The ground-state spin of spins 1/2 on a ring of 11 with one edge capped

All 12 sites have spin s = 1/2. H = Σ J Sᵢ·Sⱼ over 13 bonds:
J = 4 on 1–2, 1–11, 2–3, 3–4, 4–5, 5–6, 6–7, 7–8, 8–9, 9–10, 10–11
J = 1 on 1–12, 2–12
Without diagonalizing, which total spin from 0 to 6 has the least energy E(S)? M is the total Sᶻ.

Bounds are rounded outwards (lower ones down, upper ones up). Differences and the percentage come from the printed bounds.

Lieb–Mattis fails on the loop 1–2–12–1, with its 3 antiferromagnetic bonds. A best collinear state turns 3, 5, 7, 9, 11, 12 down and frustrates 1–2, for an energy −11.5 + 2×1 = −9.5 and |M| = 0. A matrix-product state certifies E(0) ≤ −19.17. Any sector with a lower bound above that is out.

Split H − 8M into solvable pieces, whose minima add up to a lower bound. S(A) sums the spins on the sites A, and a ⊗ b → c gives the sizes of two spins and of their sum. M′ is a piece's own M:
  2 S₁·S₂ − 2M′ is least at 1/2 ⊗ 1/2 → 0: 2×(−0.75) − 2×0 = −1.5
  3.5 S₁·S₁₁ − 3.5M′ is least at 1/2 ⊗ 1/2 → 0: 3.5×(−0.75) − 3.5×0 = −2.625; likewise S₂·S₃
  4 S₃·S₄ − 4M′ is least at 1/2 ⊗ 1/2 → 0: 4×(−0.75) − 4×0 = −3; likewise S₁₀·S₁₁
  4 S₄·S₅ − 4M′ is least at 1/2 ⊗ 1/2 → 0: 4×(−0.75) − 4×0 = −3; likewise S₉·S₁₀
  4 S₅·S₆ − 4M′ is least at 1/2 ⊗ 1/2 → 0: 4×(−0.75) − 4×0 = −3; likewise S₈·S₉
  4 S₆·S₇ − 4M′ is least at 1/2 ⊗ 1/2 → 0: 4×(−0.75) − 4×0 = −3; likewise S₇·S₈
  0.5 S₁·S(2,11) − 0.5M′ is least at 1/2 ⊗ 1 → 1/2: 0.5×(−1) − 0.5×(1/2) = −0.75; likewise S₂·S(1,3)
  0.5 S(1,2,12)² − 1.5M′ is least at spin 1/2: 0.5×0.75 − 1.5×(1/2) = −0.375
Bonds in several pieces get their full J: 2 + 1 + 2×0.5 = 4 on 1–2; 3.5 + 0.5 = 4 on 1–11 (and bonds equivalent by symmetry). The pieces' fields total 3.5 + 2 + 1.5 + 2×0.5 = 8 on 1, 2; 4 + 3.5 + 0.5 = 8 on 3, 11; 2×4 = 8 on 4…10; 1.5 on 12. The field missing on single spins costs at most 6.5×(1/2) = 3.25. Subtract the squares' s(s+1) terms, 1.125. The sum is −1.5 − 2×2.625 − 2×3 − 2×3 − 2×3 − 2×3 − 2×0.75 − 0.375 − 3.25 − 1.125 = −37, so at M = S, E(S) ≥ −37 + 8S. That reaches −19.17 at S ≈ 2.23, and excludes S ≥ 3.

A moment bound minimizes ⟨H⟩ requiring only ⟨O†O⟩ ≥ 0 for spin polynomials O of a given degree (at degree 3, scalars and vectors on connected sites), and that S² acts as S(S+1) in the moments used. Optimality adds two facts about a sector's lowest state: ⟨[H, Sᵢ·Sⱼ×Sₖ]⟩ = 0, and ⟨[O, [H, O]]⟩ ≥ 0 for O = Σ c Sᵢ·Sⱼ. Certified bounds on E(S) (costs are for S = 0), with a dash where one wasn't run:
S | multiplets | degree 1 (36 moments, <0.1 s) ≥ | degree 2 (796, 0.9 s) ≥ | + optimality (796, 1 s) ≥ | + degree 3 (1213, 2 s) ≥ | trial ≤
0 | 132 | −31.367 | −19.410 | −19.377 | −19.237 | −19.170
1 | 297 | −31.517 | −19.227 | −19.194 | −19.044 | −18.867
2 | 275 | −29.719 | −16.889 | – | – | –
The spins not listed are already excluded.

Degree 1 removes none; degree 2 removes S = 2; optimality removes none; degree 3 removes S = 1. E(0) is enclosed to 0.067 (0.35% of 19.17). So the ground state has S = 0, as the collinear state suggests. The lowest level of another spin lies between −19.044 + 19.17 = 0.126 and −18.867 + 19.237 = 0.37 higher. In H − hM, no higher spin crosses before h = 0.126.

Uncertified, symmetrized ⟨Sᵢ·Sⱼ⟩ at S = 0 in the last relaxation (trial state in brackets), for one bond of each symmetry class: −0.25 (−0.18) on 1–2, −0.54 (−0.59) on 1–11, −0.16 (−0.19) on 1–12, −0.36 (−0.32) on 3–4, −0.49 (−0.52) on 4–5, −0.40 (−0.38) on 5–6, −0.45 (−0.45) on 6–7.